A moment hierarchy for spins 5/2 on a polyhedron of 12 triangles and 4 quadrilaterals

All 12 sites have spin s = 5/2. H = Σ J Sᵢ·Sⱼ over 26 bonds:
J = 1 on the path 1–2–…–12, 1–3, 1–6, 1–10, 2–4, 2–6, 3–5, 3–9, 4–6, 5–8, 7–10, 7–11, 8–11, 8–12, 9–12, 10–12
It has 2.2×10⁹ states and 8 site symmetries. Enclose its ground-state energy E₀.

Bounds, including those in the coupled state's steps, are rounded outwards (lower ones down, upper ones up). Gaps and percentages come from the printed bounds.

Luttinger–Tisza. As a matrix, J + diag(μ) ⪰ 0 for μ = 2.74 on {1,5,7,9}, 1.41 on {2,4,11,12} and 3.7 on {3,6,8,10}. Then H + ½Σ μSᵢ² is a sum of squares, and E₀ ≥ −½Σ μ s(s+1) = −½(4×2.74×8.75 + 4×1.41×8.75 + 4×3.7×8.75) ≥ −137.38. With s² instead, unentangled states have ⟨H⟩ ≥ −98.13.

Or split H into solvable pieces and their symmetry images, and add up the minima. S(A) sums the spins on the sites A:
  0.5 S(1,7)·S(6,10) ≥ −0.5×5×(5 + 1) = −15; likewise S(1,9)·S(3,10), S(3,8)·S(5,9) and S(5,7)·S(6,8)
  0.25 S(1,2,3)² ≥ 0.25×(1/2)×(3/2) = 0.1875 [8 images]
  0.25 S(2,3,4)² ≥ 0.25×(1/2)×(3/2) = 0.1875; likewise S(2,4,6)², S(8,11,12)² and S(10,11,12)²
Pairs in several pieces get their full J: 2×0.5 = 1 on 1–2, 1–3, 1–10, 2–3, 2–4 (and pairs equivalent by symmetry). Subtract the squares' s(s+1) terms, 9×8.75 = 78.75. So E₀ ≥ −4×15 + 8×0.1875 + 4×0.1875 − 78.75 = −136.5. Luttinger–Tisza's optimum would make 0.5 S(1,7)·S(6,10) ≈ −16.5, below its minimum.

From above, couple spins of sizes a and b to c (a ⊗ b → c), step by step. In a coupled state Sᵢ acts as gᵢS(A) (projection theorem), with g = 1 at first. Joining A to B adds the energy K times the product S(A)·S(B), where K = Σ J gᵢgⱼ over the bonds between them:
  Align S(1,5,9) to 15/2: g = 1/3.
  Align S(8,10) to 5: g = 1/2.
  S₁₁ with S₁₂, 5/2 ⊗ 5/2 → 2: product (6 − 8.75 − 8.75)/2 = −5.75, K = 1, energy −5.75; g scales by 1/2 and 1/2.
  S₂ with S₄, 5/2 ⊗ 5/2 → 2: product (6 − 8.75 − 8.75)/2 = −5.75, K = 1, energy −5.75; g scales by 1/2 and 1/2.
  S(1,5,9) with S(2,4), 15/2 ⊗ 2 → 19/2: product (99.75 − 63.75 − 6)/2 = 15, K = 2×1×(1/3)×(1/2) = 1/3, energy 5; g scales by (63.75 + 15)/99.75 = 15/19 and 4/19.
  S(1,2,4,5,9) with S₃, 19/2 ⊗ 5/2 → 7: product (56 − 99.75 − 8.75)/2 = −26.25, K = 3×1×(5/19) + 2×1×(2/19) = 1, energy −26.25; g scales by (99.75 − 26.25)/56 = 21/16 and −5/16.
  S(1…5,9) with S₇, 7 ⊗ 5/2 → 19/2: product (99.75 − 56 − 8.75)/2 = 17.5, K = 0, energy 0; g scales by (56 + 17.5)/99.75 = 14/19 and 5/19.
  S(1…5,7,9) with S₆, 19/2 ⊗ 5/2 → 7: product (56 − 99.75 − 8.75)/2 = −26.25, K = 2×1×(735/2888) + 2×1×(147/1444) + 1×(5/19) = 1409/1444, energy < −25.6137; g scales by (99.75 − 26.25)/56 = 21/16 and −5/16.
  S(1…7,9) with S(11,12), 7 ⊗ 2 → 9: product (90 − 56 − 6)/2 = 14, K = 1×(105/304)×(1/2) + 1×(15435/46208)×(1/2) < 0.339714, energy < 4.7560; g scales by (56 + 14)/90 = 7/9 and 2/9.
  S(1…7,9,11,12) with S(8,10), 9 ⊗ 5 → 4: product (20 − 90 − 30)/2 = −50, K = 4×1×(12005/46208)×(1/2) + 2×1×(245/912)×(1/2) + 4×1×(1/9)×(1/2) > 1.010469, energy < −50.5234.
So E₀ ≤ −2×5.75 + 5 − 26.25 − 25.6137 + 4.7560 − 50.5234 < −104.13, with S = 4.

Matrix-product states of spin 2 keeping 10, 30, 100 and 300 multiplets (15 s) certify E₀ ≤ −107.78, −109.80, −109.99 and −109.99. From below, minimize ⟨H⟩ over moments that obey ⟨O†O⟩ ≥ 0 for O in a growing span of operators, and two commutator conditions that any ground state meets. Quadratics are Sᵢ·Sⱼ, Sᵢ×Sⱼ and the symmetric traceless tensors SᵢᵃSⱼᵇ (also with i = j). Gaps are relative to the best trial energy, −109.99:
  the identity and the 12 spins, which is Luttinger–Tisza with the best μ (15 moments, <0.1 s): E₀ ≥ −137.05, gap 25%
  + quadratics on the 26 bonds (179 moments, 0.1 s): E₀ ≥ −112.56, gap 2.3%
  + quadratics on 54 pairs within distance 2 (353 moments, 0.3 s): E₀ ≥ −111.04, gap 0.95%
  + quadratics on all 66 pairs (360 moments, 0.4 s): E₀ ≥ −110.89, gap 0.82%
  + ⟨[H, Sᵢ·Sⱼ×Sₖ]⟩ = 0 (360 moments, 0.3 s): E₀ ≥ −110.82, gap 0.75%
  + ⟨[O†, [H, O]]⟩ ≥ 0 (360 moments, 1 s): E₀ ≥ −110.71, gap 0.65%
  + Sᵢ(Sⱼ·Sₖ) and Sᵢ·Sⱼ×Sₖ on connected sites (3018 moments, 13 s): E₀ ≥ −110.30, gap 0.28%
So −9.192 ≤ E₀/12 ≤ −9.165. Entanglement gains at least −98.13 + 109.99 = 11.86, and the enclosure's width, 0.31, is 2.6% of that.

The quadratics gain 26.16 in reaching −110.89. That bound falls to −113.92 (12% of the gain lost) without Sᵢ·Sⱼ, falls to −130.81 (76% of the gain lost) without Sᵢ×Sⱼ and barely changes without the tensors.

Uncertified mean ⟨Sᵢ·Sⱼ⟩ in the last relaxation (trial state in brackets), for 36 of the 66 pairs:
  distance 1: −0.43 (−1.18) on 4 pairs like 1–2, −6.26 (−6.21) on 8 pairs like 1–3, −6.55 (−6.53) on 4 pairs like 1–10, −2.55 (−2.00) on 8 pairs like 2–3, −5.93 (−6.74) on 2 pairs like 2–4
  distance 2: 4.33 (4.08) on 4 pairs like 1–4, 4.30 (4.03) on 2 pairs like 1–5
  distance 3: −5.25 (−5.15) on 4 pairs like 1–8
The pieces' gap of 24% arises as the trial state's unrounded correlations give 0.5 S(1,7)·S(6,10) ≈ −12.7 against −15, 0.25 S(1,2,3)² ≈ 1.9 against 0.1875 and 0.25 S(2,3,4)² ≈ 1.2 against 0.1875.

With ⟨H⟩ at most the trial energy, quadratics and commutators certify that in any ground state ⟨Sᵢ·Sⱼ⟩, averaged over the 4 pairs like 1–2, is in [−2.1, 0.86], which leaves its sign open. Likewise 2.7 ≤ S(S+1) ≤ 24.5, so the total spin is between 2 and 4.